Ground-state bootstrap of a triangle of quartic oscillators

On the whole of ℝ³, with ħ = 1, H = ½(p_x² + p_y² + p_z²) + V and
  V = 0.5(x² + y² + z²) + 0.1(x⁴ + y⁴ + z⁴) + 0.5yz − 0.5(xy + xz).
Bound the ground energy E₀ on both sides.

Bounds, including derived ones, are rounded outwards (lower ones down, upper ones up). Widths and growth factors come from the printed numbers, and keep two significant digits.

Expanded, V = 0.1x⁴ + 0.1y⁴ + 0.1z⁴ + 0.5x² − 0.5xy − 0.5xz + 0.5y² + 0.5yz + 0.5z². The ground state is invariant under (x, y, z) → (−x, −y, −z), (y, z) → (z, y) and (x, y) → (−y, −x). The partial derivatives of V are
  V_x = 0.4x³ + x − 0.5y − 0.5z
  V_y = 0.4y³ − 0.5x + y + 0.5z
  V_z = 0.4z³ − 0.5x + 0.5y + z
Stationarity, ⟨[H, O]⟩ = 0, gives
  O = xp_x: ⟨p_x²⟩ = 0.4⟨x⁴⟩ + ⟨x²⟩ − 0.5⟨xy⟩ − 0.5⟨xz⟩
So E₀ = ⟨ε⟩, with ε = 0.3x⁴ + 0.3y⁴ + 0.3z⁴ + x² − xy − xz + y² + yz + z².

Every state has ⟨O†O⟩ ≥ 0, and the ground state also has ⟨O†[H, O]⟩ ≥ 0, as O cannot lower its energy. For O = ∂_x + W, with a polynomial W, these are ⟨P⟩ ≥ 0 and ⟨N⟩ ≥ 0, where
  P = xV_x + W² − W_x, N = ½V_xx − 2WV_x + 0.5|∇W|², and likewise in the other variables.

From below:
  O = ∂_x + 1.1x − 0.2y − 0.2z: P₁ = 0.4x⁴ + 2.21x² − 0.94xy − 0.94xz + 0.04y² + 0.08yz + 0.04z² − 1.1
  O = ∂_y − 0.2x + 1.1y + 0.2z: P₂ = 0.4y⁴ + 0.04x² − 0.94xy − 0.08xz + 2.21y² + 0.94yz + 0.04z² − 1.1
  O = ∂_z − 0.2x + 0.2y + 1.1z: P₃ = 0.4z⁴ + 0.04x² − 0.08xy − 0.94xz + 0.04y² + 0.94yz + 2.21z² − 1.1
  ε − 0.5P₁ − 0.5P₂ − 0.5P₃ = 0.1x⁴ + 0.1y⁴ + 0.1z⁴ − 0.145x² − 0.02xy − 0.02xz − 0.145y² + 0.02yz − 0.145z² + 1.65
This equals 1.47 + vᵀGv, where the positive pivots of G's Gaussian elimination show that it is a sum of squares:
  v = (z², yz, y², xz, xy, x², 1), G = [0.1, 0, −0.004, 0, 0.0062, −0.004, −0.0725; 0, 0.008, 0, −0.0062, −0.0062, −0.0062, 0.01; −0.004, 0, 0.1, 0.0062, 0, −0.004, −0.0725; 0, −0.0062, 0.0062, 0.008, 0.0062, 0, −0.01; 0.0062, −0.0062, 0, 0.0062, 0.008, 0, −0.01; −0.004, −0.0062, −0.004, 0, 0, 0.1, −0.0725; −0.0725, 0.01, −0.0725, −0.01, −0.01, −0.0725, 0.18], pivots ≈ 0.10, 0.0080, 0.10, 0.0028, 0.0021, 0.085, 0.0047
Hence E₀ ≥ 1.47.

From above:
  O = ∂_x + 1.4x: N₄ = −1.12x⁴ − 2.2x² + 1.4xy + 1.4xz + 1.48
  O = ∂_y + 1.4y: N₅ = −1.12y⁴ + 1.4xy − 2.2y² − 1.4yz + 1.48
  O = ∂_z + 1.4z: N₆ = −1.12z⁴ + 1.4xz − 1.4yz − 2.2z² + 1.48
  −ε − 0.4N₄ − 0.4N₅ − 0.4N₆ = 0.148x⁴ + 0.148y⁴ + 0.148z⁴ − 0.12x² − 0.12xy − 0.12xz − 0.12y² + 0.12yz − 0.12z² − 1.776
This equals −1.93 + vᵀGv:
  v = (z², yz, y², xz, xy, x², 1), G = [0.148, 0, −0.029, 0, 0.045, −0.029, −0.06; 0, 0.058, 0, −0.045, −0.045, −0.045, 0.06; −0.029, 0, 0.148, 0.045, 0, −0.029, −0.06; 0, −0.045, 0.045, 0.058, 0.045, 0, −0.06; 0.045, −0.045, 0, 0.045, 0.058, 0, −0.06; −0.029, −0.045, −0.029, 0, 0, 0.148, −0.06; −0.06, 0.06, −0.06, −0.06, −0.06, −0.06, 0.154], pivots ≈ 0.15, 0.058, 0.14, 0.0089, 0.0028, 0.028, 0.012
Hence E₀ ≤ 1.93.

Give weight 1 to x, y and z and weight 2 to each momentum. Both conditions, for all O up to a total weight, and stationarity, for products of two such O, form a semidefinite program in the moments. Its least and greatest ⟨H⟩ bound E₀, and its duals are checked exactly. The width between the bounds is relative to the zero-point energy, E₀ − min V ≈ 1.63.

constraints | free moments | lower | upper | width | seconds
⟨V⟩ with position moments only | 6 | −0.0001 | none | — | 0.03
weight 2, without ⟨O†[H, O]⟩ ≥ 0 | 6 | 1.50 | none | — | 0.04
weight 2 (13 operators) | 6 | 1.50 | 1.83 | 0.20 | 0.07
weight 3 (32 operators) | 15 | 1.62963 | 1.6369 | 0.0045 | 0.2
weight 4 (71 operators) | 29 | 1.6300288 | 1.630065 | 2.2×10⁻⁵ | 0.6
weight 5 (140 operators) | 54 | 1.63002994 | 1.63002997 | 1.8×10⁻⁸ | 3

Trial states give E₀ ≤ 1.678 (Hartree product) and E₀ ≤ 1.63002995 (24 oscillator states a variable). The bootstrap's upper bound passes the first at weight 3.

With constraints left out at weight 3, each bound's distance from the opposite end of the best interval, [1.63002994, 1.63002995], grows by the factor in brackets:

restriction | lower | upper
momenta appear in no product | 1.6282 (×4.6) | 1.78 (×22)
no O above weight 2 mixes three variables | 1.62963 (×1.0) | 1.6369 (×1.0)
⟨O†O⟩ only without momenta | 1.00 (×1600) | 1.79 (×23)
⟨O†[H, O]⟩ ≥ 0 only to weight 2, stationarity kept | 1.50 (×330) | 1.83 (×29)
⟨O†O⟩ only to weight 2 | 1.50 (×330) | 1.83 (×29)

The same constraints bound other means. The further columns are uncertified.

mean of | certified at weight 3 | a loose optimum at weight 2, without ⟨O†[H, O]⟩ ≥ 0 | Hartree product state
x² | [0.4347, 0.4406] | 0.5096 | 0.41
xy | [0.0596, 0.0623] | 0.086 | 0 within 10⁻⁴
x⁴ | [0.548, 0.567] | 0.2597 | 0.49
p_x² | [0.5980, 0.6020] | 0.53 | 0.61

The loose optimum has ⟨x⁴⟩/⟨x²⟩² = 1.00, as if |x| took a single value, while the true ratio is in [2.82, 3.01]. O = y − z − 0.01xy² + 0.01xz² − 0.03y³ + 0.01y²z − 0.01yz² + 0.03z³ has zero mean, ⟨O[H, O]⟩ ≤ 0.9141 and ⟨O²⟩ ≥ 0.9006, so E₁ − E₀ ≤ 1.015 (diagonalization gives 0.995). The variance of x is at least 0.434, so the dipole sum rule makes its polarizability at least 4 × 0.434² ≥ 0.753.